Branching on symmetry in a 2-RDM bound: the π and unpaired electrons of the radical cation of cyclopropenone

C₃H₂O⁺, the radical cation of cyclopropenone (SMILES O=C1C=C1, with its heavy atoms numbered from the left). It lies in the yz plane. Bond lengths in Å: O–C2 1.15; C2–C3, C2–C4 1.47; C3–C4 1.31. We keep 5 electrons in 5 atom-centred combinations of ROHF/6-31G orbitals of the doublet, and freeze the other 22. They are 1 = px(O), 2 = px(C2), 3 = px(C3), 4 = px(C4), 5 = py(O).

H = Σ h_pq E_pq + ½ Σ (pq|rs)(E_pq E_rs − δ_qr E_ps), where E_pq = a_p†a_q + b_p†b_q, and a and b annihilate up and down electrons. Our bounds are for this finite model, defined by these rounded integrals, with h_pq = h_qp, (pq|rs) = (qp|rs) = (rs|pq) and all others zero. All energies are in millihartree.
h11 = −2624, h22 = −2088, h33 = −1671, h44 = −1671, h55 = −2489, h12 = −163, h13 = 7, h14 = 7, h23 = −93, h24 = −93, h34 = −139
(11|11) = 851, (11|22) = 385, (11|33) = 197, (11|44) = 197, (11|55) = 647, (22|22) = 674, (22|33) = 313, (22|44) = 313, (22|55) = 382, (33|33) = 642, (33|44) = 332, (33|55) = 248, (44|44) = 642, (44|55) = 248, (55|55) = 622
(12|12) = 5, (15|15) = 34, (23|23) = 3, (24|24) = 3, (25|25) = 3, (34|34) = 4, (35|35) = 4, (45|45) = 4
(11|12) = −13, (11|13) = 6, (11|14) = 6, (11|23) = −5, (11|24) = −5, (22|12) = −2, (22|23) = −5, (22|24) = −5, (22|34) = 2, (33|12) = −4, (33|13) = 5, (33|23) = −4, (33|24) = 2, (33|34) = −6, (44|12) = −4, (44|14) = 5, (44|23) = 2, (44|24) = −4, (44|34) = −6, (55|12) = −11, (55|13) = 4, (55|14) = 4, (55|23) = −3, (55|24) = −3, (55|34) = −1
(12|13) = −1, (12|14) = −1, (15|25) = −2, (23|24) = 1, (23|34) = 1, (24|34) = 1, (25|35) = 1, (25|45) = 1, (35|45) = −1

We want a narrow window on the energy E of the lowest doublet. Does symmetry help more than further positivity conditions? The variational 2-RDM (two-electron reduced density matrix) lower bound, or bootstrap, is a semidefinite program. Its unknowns are the one- and two-body moments (expectation values), and it minimizes ⟨H⟩ under conditions that the true state meets. The moments that it finds, the minimizer, need not be those of any state. They can be taken real, and averaged over spin rotations and the changes of orbitals' signs that leave H unchanged. For an open shell, averaging over rotations makes the program smaller but the bound weaker. We start with the sum rules ⟨N⟩ = 5, ⟨E_pq N⟩ = 5⟨E_pq⟩ and ⟨S²⟩ = ¾, and with ⟨O†O⟩ ≥ 0 for every O that removes two electrons (the P condition), adds two (Q) or moves one (G). Our plan from the start is to branch on a symmetry. In the first step we compare that with some cheap conditions, and then we set a target for the gap. At each later step we try further conditions, going on to larger ones, up to a limit, if none gains much. We shortlist them by their results, and from that list keep the cheapest that meets the target, or else the cheapest that gains at least three quarters as much as the best.

For orbital 1, say, α1 = a1†a1, β1 = b1†b1, α1′ = 1 − α1, n1 = E11, m1 = 2 − n1, q1 = n1 − 1, S1 is its spin, and s1 projects on single occupation. A configuration lists the number of electrons in each orbital. The upper bound comes from a trial state, here the lowest doublet eigenvector, at −7911.235. Its main configurations, with their weights rounded down, are 20111 27.9%, 11111 23.1%, 21101 9.3%, 21011 9.3%, 20201 6.1%, 20021 6.1%. Numbers are computed in floating point unless they are called proved. Proved bounds are rounded outwards. Unproved energies and gains can be off by 1 in their last digit, as we round them so that they add up. Working uses the printed numbers, an expectation value given without working uses the unrounded moments, and a 0 may be a small number rounded.

Step 1. P, Q and G give −7918.404, which leaves a gap of 7.169. We show a few of the moments, rounded, in units of 10⁻⁴. We mostly pick ones that differ a lot from the trial state's, or that a test below depends on.
moment | meaning | trial state | minimizer
q5 | excess electrons in py(O) | 0 | 156
s5 | py(O) singly occupied | 10000 | 9799
S1·S5 | spin correlation of px(O) and py(O) | 242 | 492
S2·S3 | spin correlation of px(C2) and px(C3) | −702 | −801
S2·S4 | spin correlation of px(C2) and px(C4) | −702 | −801
E21² | a pair from px(O) to px(C2) | 1528 | 1241
E43² | a pair from px(C3) to px(C4) | 2238 | 2107
Against the trial state, the minimizer changes the terms of H that move no electrons by −15.00. Among the others, it saves most on moving a pair from px(O) to px(C2) (−0.14), then a pair from px(C3) to px(C4) (−0.05).

To find the numbered tests, we scan thousands of simple inequalities at the minimizer, and pick a few that it breaks, favouring short ones with a large estimated gain. For contrast, we sometimes add one that it meets.

(1) An odd number of electrons in px(C2), px(C3) and px(C4) leaves a net spin. With Y = q2 + q3 + q4 and T = S2 + S3 + S4, Y + 2Tz is odd, so its square is at least 1, and averaging over rotations gives 3Y² + 4T² ≥ 3.
⟨Y²⟩ = ⟨3 − s2 − s3 − s4 + 2 q2q3 + 2 q2q4 + 2 q3q4⟩ = 30000 − 5566 − 6498 − 6498 + 2(−372) + 2(−372) + 2(−2104) = 5742
⟨T²⟩ = ⟨¾ s2 + ¾ s3 + ¾ s4 + 2 S2·S3 + 2 S2·S4 + 2 S3·S4⟩ = ¾(5566) + ¾(6498) + ¾(6498) + 2(−801) + 2(−801) + 2(−3828) = 3061.5
⟨3Y² + 4T² − 3⟩ = 3(5742) + 4(3061.5) − 30000 = −528, which is impossible. The trial state gives 6.

Erdahl's T1 condition is ⟨O†O + OO†⟩ ≥ 0 for any sum O of products of three annihilators. The three-body terms cancel. T2 is like T1, but for products of a creator followed by two annihilators. Braces limit O to some orbitals. Three sets in braces give the orbitals for each of O's three factors. Doublet or quartet limits O to that spin.
A condition's cost is its number of Lagrange multipliers: one for an equation or inequality, and r(r + 1)/2 for each spin block with r rows, which makes 1000 for P, Q and G. Its least eigenvalue is that of its matrix at the current minimizer, in the moments' units, with a row for each distinct product of operators. Its gain is the rise in the bound when we add it and solve again.
To search for good orbitals for a type of condition, we estimate the gains of many choices, solve with up to three of the most promising, and list the best. Other candidates may just take the orbitals of a numbered test. In all we solve with 10 conditions, and list 5.
condition | cost | least eigenvalue | gain
(1) alone | 1 | – | 0.287
quartet T2 on {1,2} | 3 | 23 | 0.000
quartet T1 on {1,2,3,4} | 10 | −45 | 0.849
(1) for every choice of orbitals | 10 | – | 0.287
T2 on {5}†{1,2}{2,3,4} | 81 | −43 | 0.463

Now consider symmetry. Every term of H changes the number of electrons in {5} by an even amount, so an eigenstate can be taken to have a definite parity there, which is that of the number of singly occupied orbitals.
{5} is odd in the trial state, which requires −1 + s5 = 0. The minimizer has ⟨−1 + s5⟩ = −10000 + 9799 = −201, which shows that it mixes in the other parity.

We can ask that a few orbitals have a positive reduced density matrix, with only the electron numbers and spins that the other orbitals can complete. Its higher moments are new unknowns, shared with any other condition on those orbitals.
We can add the density matrix of such a set with both parities, or branch: solve once with only its even states and once with only its odd ones, and take the lower of the two bounds.
orbitals | both parities | even | odd | gain
{5} | −7918.404 | −7830.870 | −7914.197 | 4.207
As planned, we branch on {5}, which gains more than the best of the conditions above, though we put a low cap on their cost. Adding all of T1 instead would gain 5.455 at a cost of 875. The even branch is already above the trial state, so only the odd one needs more work, and its gap is 2.962. We set a target of 0.3. From now on, a density matrix keeps only the states that can occur in that branch.

Step 2.
moment | meaning | trial state | minimizer
S1·S5 | spin correlation of px(O) and py(O) | 242 | 478
S3·S5 | spin correlation of px(C3) and py(O) | −40 | −163
E32 | an electron from px(C2) to px(C3) | 4069 | 4075
E43n4 | an electron from px(C3) to px(C4), times electrons in px(C4) | 3413 | 3352
E43q1 | an electron from px(C3) to px(C4), times excess electrons in px(O) | 4510 | 4628

(2) Let T = S1 + S2 + S3 + S4, the spin of px(O), px(C2), px(C3) and px(C4), and R = S − T. They must couple to spin ½, so T·S = ½(S² + T² − R²) is 0 if T² = 0, and otherwise has these ranges: T² = ¾, −¼ to ¾; T² = 2, −½ to 1; T² = 15/4, −¾ to 5/4; T² = 6, −1 to 3/2. So T² − T·S ≥ 0.
⟨T·R⟩ = ⟨S1·S5 + S2·S5 + S3·S5 + S4·S5⟩ = 478 + (−163) + (−163) + (−163) = −11
With T·S = T² + T·R, ⟨T² − T·S⟩ = ⟨−T·R⟩ = 11, so it holds. The trial state gives 23.1.

(3) This tests the amplitude for moving an electron from px(C3) to px(C4) with the T2 operators u = b3†a1a2, v = b4†a1a2 and w = b2†a1a2, writing (u,v) for ⟨u†v + vu†⟩.
(u,u) = ⟨α1α2β3′ + α1′α2′β3⟩ = ⟨¼ + ¼ q1q2 − ¼ q1q3 − ¼ q2q3 + ⅓ S1·S2 + ⅓ S1·S3 + ⅓ S2·S3⟩ = 681
(v,v) = ⟨α1α2β4′ + α1′α2′β4⟩ = ⟨¼ + ¼ q1q2 − ¼ q1q4 − ¼ q2q4 + ⅓ S1·S2 + ⅓ S1·S4 + ⅓ S2·S4⟩ = 681
(w,w) = ⟨α1α2β2′ + α1′α2′β2⟩ = ⟨½ s2 + ⅔ S1·S2⟩ = 1004
(u,v) = ⟨b4†b3 − b4†b3α1 − b4†b3α2⟩ = ⟨−⅙ E43 − ⅓ E43q1 − ⅓ E43q2 − ⅙ E13E41 − ⅙ E23E42⟩ = −640
(u,w) = ⟨b3†b2 − b3†b2α1 − b3†b2α2⟩ = ⟨−⅓ E32 + ½ E32m2 − ⅓ E32q1 − ⅙ E12E31⟩ = −191
(v,w) = ⟨b4†b2 − b4†b2α1 − b4†b2α2⟩ = ⟨−⅓ E42 + ½ E42m2 − ⅓ E42q1 − ⅙ E12E41⟩ = −191
For O = 5u + 5v + 2w, (O,O) = 25(681) + 25(681) + 4(1004) + 50(−640) + 20(−191) + 20(−191) = −1574, which is impossible. The trial state gives 385. Mixing in 1574/1959 ≈ 80% of the trial state would repair it, so alone it can close at most that much of the gap.

(4) This tests the amplitude for moving an electron from px(C3) to px(C4) with the T1 operators u = a3b3a4, v = a3a4b4 and w = b2a3a4.
(u,u) = ⟨α3β3α4 + α3′β3′α4′⟩ = ⟨½ − ½ s3 + ½ q3q4⟩ = 5000 − ½(6498) + ½(−2144) = 679
(v,v) = ⟨α3α4β4 + α3′α4′β4′⟩ = ⟨½ − ½ s4 + ½ q3q4⟩ = 5000 − ½(6498) + ½(−2144) = 679
(w,w) = ⟨β2α3α4 + β2′α3′α4′⟩ = ⟨¼ + ¼ q2q3 + ¼ q2q4 + ¼ q3q4 − ⅓ S2·S3 − ⅓ S2·S4 + ⅓ S3·S4⟩ = 2500 + ¼(−332) + ¼(−332) + ¼(−2144) − ⅓(−762) − ⅓(−762) + ⅓(−3888) = 1010
(u,v) = ⟨b4†b3 − b4†b3α3 − b4†b3α4⟩ = ⟨−½ E43n4 + ½ E43m3⟩ = −½(3352) + ½(4638) = 643
(u,w) = ⟨b3†b2 − b3†b2α3 − b3†b2α4⟩ = ⟨⅙ E32 − ½ E32n3 − ⅓ E32q4 − ⅙ E42E34⟩ = ⅙(4075) − ½(1493) − ⅓(−1880) − ⅙(2241) ≈ 186
(v,w) = ⟨−b4†b2 + b4†b2α3 + b4†b2α4⟩ = ⟨−⅙ E42 + ½ E42n4 + ⅓ E42q3 + ⅙ E32E43⟩ = −⅙(4075) + ½(1493) + ⅓(−1880) + ⅙(2241) ≈ −186
For O = 5u − 5v − 2w, (O,O) = 25(679) + 25(679) + 4(1010) − 50(643) − 20(186) + 20(−186) = −1600, which is impossible. The trial state gives 33.

A density matrix has a row for each allowed state. Higher moments are chosen to make the least eigenvalue as large as possible, even where kept conditions share them.
We solve with 19 conditions, and list 10.
condition | cost | least eigenvalue | gain
(3) alone | 1 | – | 0.644
T1 on {1,2} | 3 | 41 | 0.000
quartet T1 on {1,2,3,4} | 10 | −12 | 0.115
density matrix of {1,2} | 15 | 0.34 | 0.000
T2 on {2,3,4}†{1}{2} | 27 | −30 | 0.646
(4) for every choice of orbitals | 30 | – | 0.873
T1 on {2,3,4} | 37 | −32 | 1.515
T2 on {1,2} | 39 | 18 | 0.000
T2 on {5}†{1,3}{1,2,4} | 81 | −81 | 0.663
T1 on {2}{1,3,4}{1,2,3,4} | 84 | −48 | 1.824
We keep T1 on {2,3,4}, and the gap falls to 1.447.

Step 3.
moment | meaning | trial state | minimizer
s1 | px(O) singly occupied | 3871 | 3921
s2 | px(C2) singly occupied | 5153 | 5250
S2·S5 | spin correlation of px(C2) and py(O) | −186 | 50
S3·S5 | spin correlation of px(C3) and py(O) | −40 | −226
E21 | an electron from px(O) to px(C2) | 7144 | 7150

(5) This tests the amplitude for moving an electron from px(O) to px(C2) with the T1 operators u = a1a2b2, v = a1b1a2, w = a1a4b4 and x = a2a4b4.
(u,u) = ⟨α1α2β2 + α1′α2′β2′⟩ = ⟨½ − ½ s2 + ½ q1q2⟩ = 365
(v,v) = ⟨α1β1α2 + α1′β1′α2′⟩ = ⟨½ − ½ s1 + ½ q1q2⟩ = 1029
(w,w) = ⟨α1α4β4 + α1′α4′β4′⟩ = ⟨½ − ½ s4 + ½ q1q4⟩ = 1251
(x,x) = ⟨α2α4β4 + α2′α4′β4′⟩ = ⟨½ − ½ s4 + ½ q2q4⟩ = 1583
(u,v) = ⟨b2†b1 − b2†b1α1 − b2†b1α2⟩ = ⟨−½ E21n2 + ½ E21m1⟩ = −528
(u,w) = ⟨a4†b4†b2a2⟩ = ⟨½ E42²⟩ = 245
(u,x) = ⟨−a4†b4†b2a1⟩ = ⟨−½ E41E42⟩ = 131
(v,w) = ⟨−a4†b4†b1a2⟩ = ⟨−½ E41E42⟩ = 131
(v,x) = ⟨a4†b4†b1a1⟩ = ⟨½ E41²⟩ = 41
(w,x) = ⟨−a2†a1 + a2†a1α4 + a2†a1β4⟩ = ⟨½ E21q4⟩ = −264
For O = 7u + 4v − 2w − x, (O,O) = 49(365) + 16(1029) + 4(1251) + 1583 + 56(−528) − 28(245) − 14(131) − 16(131) − 8(41) + 4(−264) = −806, which is impossible. The trial state gives 189. So alone it can close at most 806/995 ≈ 81% of the gap.

T2′ extends T2 by letting each of its two squares add its own single annihilators, on any of the same orbitals, to O.
We solve with 13 conditions, and list 6.
condition | cost | least eigenvalue | gain
(5) alone | 1 | – | 0.112
(5) with any coefficients | 10 | −12 | 0.119
T1 on {1,2,4} | 37 | −13 | 0.188
T2 on {1,2}†{5}{1,2} | 46 | −65 | 0.131
T2′ on {1,2} | 81 | 3.7 | 0.000
T1 on {2}{1,3,4}{1,2,3,4} | 84 | −38 | 0.788
We keep T1 on {2}{1,3,4}{1,2,3,4}, and the gap falls to 0.659.

Step 4.
moment | meaning | trial state | minimizer
S2·S5 | spin correlation of px(C2) and py(O) | −186 | 35
S3·S5 | spin correlation of px(C3) and py(O) | −40 | −180
S4·S5 | spin correlation of px(C4) and py(O) | −40 | −180
E21 | an electron from px(O) to px(C2) | 7144 | 7155
E21² | a pair from px(O) to px(C2) | 1528 | 1505
Against the trial state, the minimizer changes the terms of H that move no electrons by −0.61. Among the others, it saves most on moving an electron from px(O) to px(C2) (−0.51).

We solve with 14 conditions, and list 6.
condition | cost | least eigenvalue | gain
quartet T1 on {1,2,3,4} | 10 | −0.71 | 0.001
density matrix of {1,2} | 15 | 0.47 | 0.000
T2′ on {1,2} | 81 | 1.9 | 0.000
T2′ on {1,2}†{5}{1,2} | 115 | −68 | 0.196
density matrices of {1,2,5} and {2,3,4} | 116 | −12 | 0.296
T1 on {1,2,3,4} | 220 | −5.4 | 0.180
We keep the density matrices of {1,2,5} and {2,3,4}, and the gap falls to 0.363.

Step 5.
moment | meaning | trial state | minimizer
S1·S3 | spin correlation of px(O) and px(C3) | −219 | −224
S2·S5 | spin correlation of px(C2) and py(O) | −186 | 5
S3·S4 | spin correlation of px(C3) and px(C4) | −3907 | −3913
S3·S5 | spin correlation of px(C3) and py(O) | −40 | −155
E21 | an electron from px(O) to px(C2) | 7144 | 7150

(6) An odd number of electrons in px(O), px(C3) and px(C4) leaves a net spin. With Y = q1 + q3 + q4 and T = S1 + S3 + S4, Y + 2Tz is odd, so 3Y² + 4T² ≥ 3.
⟨Y²⟩ = ⟨3 − s1 − s3 − s4 + 2 q1q3 + 2 q1q4 + 2 q3q4⟩ = 4837
⟨T²⟩ = ⟨¾ s1 + ¾ s3 + ¾ s4 + 2 S1·S3 + 2 S1·S4 + 2 S3·S4⟩ = 3867
⟨3Y² + 4T² − 3⟩ = 3(4837) + 4(3867) − 30000 = −21, which is impossible. The trial state gives 36. So alone it can close at most 21/57 ≈ 37% of the gap.

We solve with 12 conditions, and list 7.
condition | cost | least eigenvalue | gain
(6) alone | 1 | – | 0.003
T2 on {1,2} | 39 | 3.8 | 0.000
density matrix of {1,2,3} | 91 | −0.34 | 0.057
density matrix of {1,3,4} | 91 | −0.37 | 0.052
T2′ on {1,2}†{5}{1,2} | 115 | 0.24 | 0.000
T2 on {5}†{1,2,3}{1,3,4} | 126 | −47 | 0.130
T1 on {1,2,3,4} | 220 | −5.6 | 0.103
The last addition has cut the gain of T2′ on {1,2}†{5}{1,2} from 0.196 to 0.000. We keep T2 on {5}†{1,2,3}{1,3,4}, and the gap falls to 0.233.

That meets the target. Without branching, the same additions and the density matrix of {5} with both parities would leave 1.056. For comparison, the odd branch would leave 0.254 with all of T1 at a cost of 875, or 0.009 with all of T2′ at a cost of 10455.

For the member of the multiplet with Sz = S, which S₊ annihilates, instead of the average over rotations, P, Q and G alone would cost 2795 and leave an energy gap of 3.447.

For the conditions that we kept, the Lagrange multipliers write H as a constant plus terms with nonnegative expectation values (a sum-of-squares certificate, too long to print). Rounding them and the trial state, checking in exact arithmetic and rounding the result outwards proves that the even branch is at least −7830.871, and that −7911.469 ≤ E ≤ −7911.235.
Evaluating the certificate in the trial state shows where the remaining gap is, rounded so as to add up: 0.004 in P, 0.008 in Q, 0.073 in G, 0.019 in T1 on {2}{1,3,4}{1,2,3,4}, 0.012 in the density matrices of {1,2,5} and {2,3,4} and 0.117 in T2 on {5}†{1,2,3}{1,3,4}. The other conditions have under 0.001 each.